Is there a gap in a four-state chain with the moves 01 ↔ 23, 03 ↔ 30 and 13 ↔ 31?

Each site of an infinite chain has the states |0⟩, |1⟩, |2⟩, |3⟩, and H = Σhᵢ, where hᵢ acts on 2 consecutive sites as P₁ + P₂ + P₃ + 2P₄, with orthogonal projectors on
P₁: |01⟩ − 3|23⟩
P₂: |03⟩ − 2|30⟩
P₃: |13⟩ − 2|31⟩
P₄: the span of |32⟩, |33⟩
Bound Δ, the infimum of the positive spectrum over all finite defects and domain walls between zero-energy states.

All bounds are rounded outwards (lower ones down, upper ones up). The percentage width comes from the printed bounds, as does the percentage after “at least”, which is rounded down.

The moves conserve the counts N(1) + N(2) and N(1) + N(3). Up to period 3, the repeating patterns on which no term acts are 0, 1, 2, 02, 12, 002, 021, 022, 112 and 122.

Upper bounds. H maps a finite defect in such patterns only to other shapes and positions of it, and any positive level among these is at least Δ. A search of hundreds of defects for low levels gave these examples:
- …000 10 222…, …000 230 222… and …000 203 222… form a closed class, which stays in place. On it 10H = [[1,−3,0], [−3,17,−4], [0,−4,22]]. Here the lowest level is at most 0.04314, a root of 25x³ − 100x² + 97x − 4.
- …000 100 222…, …000 2300 222…, …000 2030 222… and …000 2003 222… form a closed class, which stays in place. On it 10H = [[1,−3,0,0], [−3,17,−4,0], [0,−4,10,−4], [0,0,−4,22]]. Here the lowest level is at most 0.03921, a root of 125x⁴ − 625x³ + 965x² − 445x + 16.
- …000 1000 222…, …000 23000 222…, …000 20300 222…, …000 20030 222… and …000 20003 222… form a closed class, which stays in place. On it 10H = [[1,−3,0,0,0], [−3,17,−4,0,0], [0,−4,10,−4,0], [0,0,−4,10,−4], [0,0,0,−4,22]]. Here the lowest level is at most 0.03824.
- …000 111… reaches more than 1000 shapes. Keeping 3, 10, 40, 200, 1000 of them, always adding the narrowest neighbour (widths up to 3, 10, 40, 200, 1000), and minimizing ⟨H²⟩/⟨H⟩, which ignores zero modes, gives Δ ≤ 0.0620, 0.0378627, 0.0378596, 0.0378596, 0.0378596.

On 3 sites, h₁+h₂ splits the strings on which it acts into connected classes:
001 023 (and 2 more with this spectrum): [[1,−3], [−3,9]]/10, eigenvalues 0, 1
003 030 300 (and 2 more with this spectrum): [[1,−2,0], [−2,5,−2], [0,−2,4]]/5, eigenvalues 0, 3/5, 7/5
010 203 230 (and 1 more with this spectrum): [[1,0,−3], [0,2,−4], [−3,−4,17]]/10, characteristic polynomial x(25x² − 50x + 7), eigenvalues 0, (5 − 3√2)/5, (5 + 3√2)/5
012 232: [[1,−3], [−3,29]]/10, characteristic polynomial 5x² − 15x + 1, eigenvalues (15 − √205)/10, (15 + √205)/10
013 031 233 301 323: [[3,−4,−3,0,0], [−4,10,0,−4,0], [−3,0,29,0,0], [0,−4,0,9,−3], [0,0,0,−3,29]]/10, characteristic polynomial 1250x⁵ − 10000x⁴ + 27675x³ − 30550x² + 11522x − 543, eigenvalues 0.0547, 0.650, 1.41, 2.94, …
032 302 (and 1 more with this spectrum): [[11,−2], [−2,4]]/5, characteristic polynomial 5x² − 15x + 8, eigenvalues (15 − √65)/10, (15 + √65)/10
033 303 330 (and 1 more with this spectrum): [[11,−2,0], [−2,5,−2], [0,−2,14]]/5, characteristic polynomial 25x³ − 150x² + 271x − 134, eigenvalues 0.805, 2.30, 2.90
320 (and 2 more with this spectrum): 2
332 (and 1 more with this spectrum): 4

Lower bounds. Let εₘ be the least nonzero level of m consecutive terms with open ends. Terms more than 1 apart commute, so their products are ≥ 0, and ‖h‖ ≤ 2. Squaring the block and adding its translates, as Knabe did, then gives Δ ≥ (mεₘ − 2)/(m − 1), which no length below makes positive. More flexibly, a semidefinite program makes Σᵢⱼhᵢhⱼ/(m − |i − j|) − γΣhᵢ/m + Y⊗1 − 1⊗Y ≥ 0 on the block, where Y acts on the excited states of m − 1 terms, within each class of strings that they connect. Over all translates Y cancels and only distant products are missing, so H² ≥ γH and Δ ≥ γ.
m | largest matrix | εₘ ≥ | in the class of | unknowns in Y | γ | seconds
2 | 5 | 0.0546 | 013 | 5 | fails (≈ −0.085) | 0.03
3 | 9 | 0.0279 | 0101 | 59 | 0.0306 | 0.2
4 | 23 | 0.0279 | 00101 | 479 | 0.0378595 | 0.9
5 | 53 | 0.0279 | 000101 | – | not run | 0.2
6 | 113 | 0.0279 | 0000101 | – | not run | 0.5

What mattered at m = 4. Each version of that inequality is limited by a worst block state (uncertified), whose products at distance 0, 1, … add up to about the best γ, in units of its energy. With Y = 0 it has 2, 3, 59, 36% of its energy on successive terms (averaged over degenerate states), whereas Y forces equal shares.
version | % of its energy in the leading parts of h | products by distance | γ
Y = 0 | P₁: 61, P₄: 35, P₃: 3, P₂: 1 | 1.348, −1.736, 0.014, 0.003 | none
no products beyond distance 1 | P₂: 44, P₁: 37, P₃: 13, P₄: 6 | 1.0643, −1.0505 | 0.0138
full | P₃: 39, P₁: 36, P₂: 25 | 1.0000, −0.9621, ≈0, ≈0 | 0.0378595

So 0.0378595 ≤ Δ ≤ 0.0378596, a width of under 0.001% of the upper bound. The level ε₆ ≤ 0.0280, with ≈0, ≈0, ≈0, 22, 55, 23% of its energy on successive terms (averaged over its degenerate states), lies at least 26% below Δ: the ends put it inside the bulk gap.